Quantum bond vibrations in a C₁₃H₇⁻ skeleton with one four-membered ring, two five-membered rings and one six-membered ring

In a Su–Schrieffer–Heeger model without Coulomb terms, 14 π electrons in all, each of spin ½, move on 13 carbon atoms, bonded along 1–2–3–4–5–6–7–8–3, 1–13–4, 5–12–11–6, 7–9–10–11. The one-electron matrix h has −t on each of the 16 bonds, and each t is the coordinate of its own untruncated oscillator, with the potential (t − 1)²/κ and the quantum ω. In units of an unstrained bond's hopping, κ = 0.4 and ω = 0.2. Enclose the ground energy E, counted from the free oscillators' zero-point energy.

Bounds are rounded outwards (lower ones down, upper ones up), and both terms of a bond's energy are rounded so as to lower it. The tables' gaps come from the printed numbers.

At t = 1, det(x + h) = x(x² + x − 1)(x¹⁰ − x⁹ − 14x⁸ + 13x⁷ + 66x⁶ − 57x⁵ − 122x⁴ + 97x³ + 73x² − 48x − 6). The occupied Hückel levels are −2.599, −2.057, −1.590, −1.139, −0.753, −0.618, 0, which give −17.512. A Lewis structure that doubles 1–13, 3–4, 5–12, 6–11, 7–8, 9–10, at t = 1.4, gives E ≤ −6·2.4 = −14.4.

At any geometry the electrons' energy is at least −tr|X| + μ, with X = h − μ, and tr|X| ≤ tr(A + XA⁻¹X)/2 for every matrix A > 0. That is quadratic in the t's, so H lies above a set of softened harmonic oscillators. For μ = 0 and a diagonal A, each atom adds −A/2. A bond gains −ct², with c the mean of 1/A on its two atoms, and its ground energy is −c/(1 − κc) + (ω/2)(√(1 − κc) − 1).
A = 2, as in McClelland's bound, gives E ≥ −13·1 − 16(0.625 + 0.0106) = −23.1696. Better, take A = 1.8 on the seven atoms with two bonds and 2.2 on the six atoms with three bonds:
three bonds of type 2–2: c = 5/9, 1 − κc = 7/9, energy −0.7143 − 0.0119
eight bonds of type 2–3: c = 50/99, 1 − κc = 79/99, energy −0.633 − 0.0107
five bonds of type 3–3: c = 5/11, 1 − κc = 9/11, energy −0.5556 − 0.0096
So E ≥ −(7·1.8 + 6·2.2)/2 − 3·0.7262 − 8·0.6437 − 5·0.5652 = −23.0542.

From above, relaxing the bonds to t = 1 + κp, with p the bond order, moves the levels to −3.14, −2.51, −1.92, −1.46, −0.96, −0.78, −0.06, at an elastic cost of 2.105. From the unrounded levels, that determinant gives E ≤ −19.554, and mixing in states with one phonon and one electron–hole pair gives E ≤ −19.628 (30 ms). The unrounded levels' HOMO–LUMO gap goes from 0.110 to 0.339. The tables give upper minus lower bound relative to the upper bound's gain over Hückel, here 2.116. The choice A = |X|, with μ at the Fermi level, makes the inequality exact at one geometry. At the relaxed one its diagonal is 1.67, 1.53, 1.95, 1.92, 1.77, 1.69, 1.97, 1.48, 1.54, 1.63, 1.79, 1.30, 1.54. The first two rows are worked above, and the last bound is a separate certificate with a full matrix A.
A | E ≥ | gap
a number | −23.1696 | 167%
by number of bonds | −23.0542 | 162%
|X| with every t ≈ 1.22 | no bound: the oscillators are unstable | undefined
|X| at the relaxed geometry | no bound: the oscillators are unstable | undefined
optimized (20 ms) | −20.036 | 19%

The optimized A leaves frequencies of 0.38, 0.63, 0.68, 0.70, 0.70, 0.73, 0.74, 0.75, 0.76, 0.82, 0.86, 0.86, 0.87, 0.89, 0.90, 0.91 times ω. Against the determinant it loses 0.482, 20% of that in the potential's minimum and 80% in zero-point energy, while the phonon admixture gains 0.074. Uncertified:
bonds | Hückel p | relaxed t | mean t in the lower bound
1–2 | 0.68 | 1.25 | 1.27
1–13 | 0.63 | 1.27 | 1.25
2–3 | 0.52 | 1.23 | 1.21
3–4 | 0.45 | 1.18 | 1.18
3–8 | 0.63 | 1.23 | 1.24
4–5 | 0.54 | 1.24 | 1.21
4–13 | 0.58 | 1.21 | 1.23
5–6 | 0.48 | 1.26 | 1.18
5–12 | 0.44 | 1.08 | 1.19
6–7 | 0.61 | 1.24 | 1.23
6–11 | 0.31 | 1.06 | 1.14
7–8 | 0.53 | 1.24 | 1.22
7–9 | 0.48 | 1.16 | 1.19
9–10 | 0.72 | 1.32 | 1.29
10–11 | 0.56 | 1.19 | 1.22
11–12 | 0.60 | 1.33 | 1.21

one change | range of relaxed t | E ≥, relaxed A | E ≥, optimized A | E ≤ | gap
ω = 0.03 | as above | unstable | −19.673 | −19.567 | 5.2%
ω = 0.3 | as above | unstable | −20.218 | −19.659 | 26%
ω = 0.5 | as above | unstable | −20.543 | −19.713 | 38%
ω = 1 | as above | unstable | −21.247 | −19.818 | 62%
κ = 0.1 | 1.03 to 1.07 | −18.276 | −18.192 | −18.036 | 30%
κ = 0.2 | 1.04 to 1.15 | unstable | −18.821 | −18.561 | 25%
κ = 0.3 | 1.05 to 1.24 | unstable | −19.433 | −19.092 | 22%
κ = 1.2 | 1.08 to 2.10 | unstable | −24.788 | −24.024 | 12%
κ = 1.5 | 1.09 to 2.40 | unstable | −26.570 | −25.703 | 11%